A Delsarte–Yudin test of the roots of A₇ as a ground state of 1/r on S⁶

N = 56 classical particles lie on the unit sphere in ℝ⁷, and r is the chord between two. The energy E sums 1/r over all 1540 pairs, and E₀ is its minimum. The candidate is the roots of A₇, normalized.

Bounds are rounded outwards (lower ones down, upper ones up). Unlike other decimals, differences from a bound (also as percentages) use its printed value.

The Coxeter number is 8, so there are 7 × 8 roots. Each has its negative, 2 × 8 − 4 = 12 roots at 60°, as many at 120°, and the rest at 90°.

With t = x·y = 1 − r²/2, a pair has f(t) = 1/(2 − 2t)^(1/2). The zonal polynomials of S⁶ are P₁ = t, P₂ = (7t² − 1)/6, P₃ = (3t³ − t)/2, P₄ = (33t⁴ − 18t² + 1)/16, P₅ = (143t⁵ − 110t³ + 15t)/48, … Decimals are calculated from unrounded values, and then rounded.
t | partners n | f | P₂ | P₃ | P₄ | P₅
−1 | 1 | 0.5 | 1 | −1 | 1 | −1
−1/2 | 12 | 0.57735 | 1/8 | 1/16 | −23/256 | 19/512
0 | 30 | 0.707107 | −1/6 | 0 | 1/16 | 0
1/2 | 12 | 1 | 1/8 | −1/16 | −23/256 | −19/512
So E/N = ½ Σ n f = 20.3207. The candidate's structure factors S_k = 1 + Σ n P_k are S₁ = 0, S₂ = 0, S₃ = 0, S₄ = 55/32, S₅ = 0, so it's a 3-design. Any configuration's S_k are sums of squares, and for h = Σ c_k P_k,
2E/N = 56c₀ − h(1) + Σ n (f − h) + Σ_(k≥1) c_k S_k.
A bound needs h ≤ f and c₁, c₂, … ≥ 0.

Interpolating f at its own −1, −1/2, −1/2, 0, 0, 1/2, 1/2 gives Newton coefficients 0.5, 0.154701, 0.0754991, 0.0586268, 0.049283, 0.0794618, 0.135733, and h = 0.758326 + 0.464981 P₁ + 0.370324 P₂ + 0.28224 P₃ + 0.183211 P₄ + 0.0950135 P₅ + 0.0303738 P₆. It proves E₀/N ≥ 20.140, and misses the candidate by (c₄S₄ + c₆S₆)/2 ≈ 0.18.

In an ideal 4-design, the 55 partners would have Σt = −1, Σt² = 7, Σt³ = −1, Σt⁴ = 5/3. Radau quadrature puts them at −1 and the roots of 9t² − 1, with weights 1, 27, 27. The divided differences of f at −1, −1/3, −1/3, 1/3, 1/3 are
order 0: 0.5, 0.612372, 0.612372, 0.866025, 0.866025
order 1: 0.168559, 0.22964, 0.380479, 0.649519
order 2: 0.0916215, 0.22626, 0.403559
order 3: 0.100979, 0.26595
order 4: 0.123728
Newton's products expand as
t + 1 = 1 + P₁
(t + 1)(t + 1/3) = 10/21 + (4/3) P₁ + (6/7) P₂
(t + 1)(t + 1/3)² = 22/63 + (10/9) P₁ + (10/7) P₂ + (2/3) P₃
(t + 1)(t + 1/3)²(t − 1/3) = 8/189 + (8/27) P₁ + (152/231) P₂ + (8/9) P₃ + (16/33) P₄
So h = 0.752687 + 0.439579 P₁ + 0.304202 P₂ + 0.1773 P₃ + 0.0599894 P₄. The slack f − h = (t + 1)(t + 1/3)²(t − 1/3)² f⁽⁵⁾(ξ)/120 is nonnegative, like every derivative of f. Hence E₀/N ≥ (56c₀ − h(1))/2 ≈ (56 × 0.752687 − 1.73376)/2, and
20.208 ≤ E₀/N ≤ 20.321.

These bounds differ by 0.113, which is 18% of the 0.632 saved over random positions. Of the slack, 3.9% comes from t = −1/2, 18.3% from t = 0, 31.9% from t = 1/2 and 45.9% from S₄. The candidate is not a ground state: numerical descent reaches a verified E/N ≤ 20.209, which is below the candidate's E/N by 0.112, or 99% of the gap. So 20.208 ≤ E₀/N ≤ 20.209.

Lower degrees give 19.2 (degree 1, contacts at −0.018), 19.82 (degree 2, contacts at −1, 0.111) and 20.17 (degree 3, contacts at −0.422, 0.297).